The order of the low levels of Li₂H₂⁶⁺ (line, R = 1.25 bohr)

Two electrons move in the continuum around fixed nuclei: H(1), Li(1), Li(2) and H(2) lie on a line in that order, with spacing R, where R = 1.25. In atomic units Ĥ = h₁ + h₂ + 1/r₁₂, with h = −∇²/2 − 1/r_H(1) − 3/r_Li(1) − 3/r_Li(2) − 1/r_H(2). Energies omit the nuclear repulsion, 2·3/1.25 + 9/1.25 + 2·3/2.5 + 1/3.75 ≈ 14.667. The point group is D∞h, of whose rotations about the z axis only multiples of 45° are used to sort the states. Levels are numbered 1¹Σg⁺, 2¹Σg⁺, … in each sector. How much of their order can be proved?

Bounds are rounded outwards (lower ones down, upper ones up). Gaps come from the printed numbers.

The states of h below −1.44 are counted by the eigenvalues above 1 of its Birman–Schwinger kernel. Expanding that in 2024 Sturmians, with a bound on the rest, shows that eigenvalue number 31 is at most 0.981, so there are only 30: 6×σg + 4×σu + 4×πu + 2×πg + 2×δg + δu + φu. Gaussian orbitals |i⟩ approximate those, and 2×σg + σu + πg + πu more allow for correlation. Bounds on their residuals prove h ≥ Σ eᵢ|i⟩⟨i| − 1.44(1 − P), where P projects on all 37. These are the main ones used below, with their radius about the centre of charge, their mean inverse distance from each kind of centre (which shows where they sit) and their e:

orbital | √⟨r²⟩ | ⟨1/r_H(1)⟩ | ⟨1/r_Li(1)⟩ | e
1σg | 0.761 | 0.58 | 1.90 | −8.536
1σu | 0.873 | 0.62 | 2.01 | −7.520
1πu | 1.26 | 0.51 | 0.91 | −4.235
2σg | 1.66 | 0.86 | 0.83 | −4.132
2σu | 1.9 | 0.88 | 0.77 | −3.709
3σg | 1.6 | 0.47 | 0.90 | −3.510
1πg | 1.7 | 0.55 | 0.74 | −3.143
1δg | 2.0 | 0.42 | 0.58 | −2.587

Without repulsion a configuration has its bare energy, the sum of its e. A state with an electron outside P is only known to lie above −8.536 − 1.44 = −9.976, a ceiling on every bound from these orbitals. Bazley's projection restores part of the repulsion: by Cauchy–Schwarz, 1/r₁₂ is at least the operator that is (Q r₁₂ Q)⁻¹ on a set Q of configurations and 0 elsewhere, so that replacement lowers every level. Here Q holds all 1369 products, and the true Ĥ in the same space gives upper bounds (49 s). Each gap is relative to the level's distance below the one-electron ion at −8.534.

level | leading configuration (uncertified) | its bare energy | lower | upper | gap
1¹Σg⁺ | (1σg)² 93% | −8.536 − 8.536 = −17.072 | −15.897 | −15.835 | 0.85%
1³Σu⁺ | 1σg 1σu over 99% | −8.536 − 7.520 = −16.056 | −15.274 | −15.257 | 0.25%
1¹Σu⁺ | 1σg 1σu 97% | −8.536 − 7.520 = −16.056 | −14.433 | −14.241 | 3.4%
2¹Σg⁺ | (1σu)² 91% | −7.520 − 7.520 = −15.040 | −13.770 | −13.619 | 3.0%
1³Σg⁺ | 1σg 2σg 96% | −8.536 − 4.132 = −12.668 | −12.018 | −12.001 | 0.49%
1³Πu | 1σg 1πu 98% | −8.536 − 4.235 = −12.771 | −12.006 | −11.985 | 0.61%
3¹Σg⁺ | 1σg 2σg 93% | −8.536 − 4.132 = −12.668 | −11.938 | −11.891 | 1.4%
1¹Πu | 1σg 1πu 96% | −8.536 − 4.235 = −12.771 | −11.904 | −11.859 | 1.4%
2³Σu⁺ | 1σg 2σu 96% | −8.536 − 3.709 = −12.245 | −11.679 | −11.662 | 0.54%
2¹Σu⁺ | 1σg 2σu 89% | −8.536 − 3.709 = −12.245 | −11.645 | −11.610 | 1.1%
2³Σg⁺ | 1σg 3σg 97% | −8.536 − 3.510 = −12.046 | −11.372 | −11.346 | 0.92%
4¹Σg⁺ | 1σg 3σg 91% | −8.536 − 3.510 = −12.046 | −11.318 | −11.249 | 2.5%
1¹Πg | 1σg 1πg 59% | −8.536 − 3.143 = −11.679 | −11.147 | −11.132 | 0.58%
1³Πg | 1σg 1πg 63% | −8.536 − 3.143 = −11.679 | −11.116 | −11.097 | 0.74%
3³Σu⁺ | 1σu 2σg 94% | −7.520 − 4.132 = −11.652 | −10.955 | −10.928 | 1.1%
2³Πg | 1σu 1πu 62% | −7.520 − 4.235 = −11.755 | −10.914 | −10.885 | 1.2%
3¹Σu⁺ | 1σu 2σg 86% | −7.520 − 4.132 = −11.652 | −10.874 | −10.814 | 2.6%
2¹Πg | 1σu 1πu 56% | −7.520 − 4.235 = −11.755 | −10.825 | −10.764 | 2.7%
3³Σg⁺ | 1σu 2σu 97% | −7.520 − 3.709 = −11.229 | −10.630 | −10.609 | 1.0%
1³Δg | 1σg 1δg 97% | −8.536 − 2.587 = −11.123 | −10.594 | −10.562 | 1.6%
1¹Δg | 1σg 1δg 97% | −8.536 − 2.587 = −11.123 | −10.592 | −10.556 | 1.8%
5¹Σg⁺ | 1σu 2σu 89% | −7.520 − 3.709 = −11.229 | −10.550 | −10.494 | 2.9%

The same calculation puts every other level at −10.438 or above, so exactly 8·1 + 4·2 + 6·3 + 4·6 = 58 states lie lower, counting each level's spin and spatial degeneracy. The proved order is 1¹Σg⁺ < 1³Σu⁺ < 1¹Σu⁺ < 2¹Σg⁺ < {1³Σg⁺, 1³Πu} < {3¹Σg⁺, 1¹Πu} < 2³Σu⁺ < 2¹Σu⁺ < 2³Σg⁺ < 4¹Σg⁺ < 1¹Πg < 1³Πg < 3³Σu⁺ < 2³Πg < {3¹Σu⁺, 2¹Πg} < 3³Σg⁺ < {1³Δg, 1¹Δg} < 5¹Σg⁺, with overlapping enclosures in braces. Repulsion puts 1¹Δg below 5¹Σg⁺, although 1σg 1δg starts 0.106 above 1σu 2σu.

Separate Temple–Lehmann bounds with correlated Gaussians narrow 1¹Σg⁺ to [−15.84044343, −15.84043480], 1³Σu⁺ to [−15.25861522, −15.25861105], 1¹Σu⁺ to [−14.2592774, −14.2592640] and 2¹Σg⁺ to [−13.633295, −13.633220].

Where one configuration makes up at least half of both a triplet and a singlet of the same symmetry, the best of these enclosures test Hund's rule. The means are those of the pure configuration in each spin:

configuration | levels | ⟨r₁₂⟩ | ⟨1/r₁₂⟩ | singlet − triplet | lower level
1σg 1σu | 1³Σu⁺, 1¹Σu⁺ | 1.38, 0.703 | 0.806, 1.94 | [0.99933365, 0.99935122] | triplet
1σg 2σg | 1³Σg⁺, 3¹Σg⁺ | 1.69, 1.64 | 0.716, 0.871 | [0.063, 0.127] | triplet
1σg 1πu | 1³Πu, 1¹Πu | 1.43, 1.29 | 0.816, 0.989 | [0.081, 0.147] | triplet
1σg 2σu | 2³Σu⁺, 2¹Σu⁺ | 1.94, 1.92 | 0.618, 0.712 | [0.017, 0.069] | triplet
1σg 3σg | 2³Σg⁺, 4¹Σg⁺ | 1.63, 1.60 | 0.718, 0.839 | [0.028, 0.123] | triplet
1σg 1πg | 1³Πg, 1¹Πg | 1.73, 1.72 | 0.688, 0.748 | [−0.050, −0.016] | singlet
1σu 2σg | 3³Σu⁺, 3¹Σu⁺ | 1.78, 1.60 | 0.729, 0.864 | [0.054, 0.141] | triplet
1σu 1πu | 2³Πg, 2¹Πg | 1.43, 1.41 | 0.820, 0.903 | [0.060, 0.150] | triplet
1σu 2σu | 3³Σg⁺, 5¹Σg⁺ | 1.97, 1.92 | 0.616, 0.755 | [0.059, 0.136] | triplet
1σg 1δg | 1³Δg, 1¹Δg | 1.98, 1.97 | 0.582, 0.594 | [−0.030, 0.038] | undecided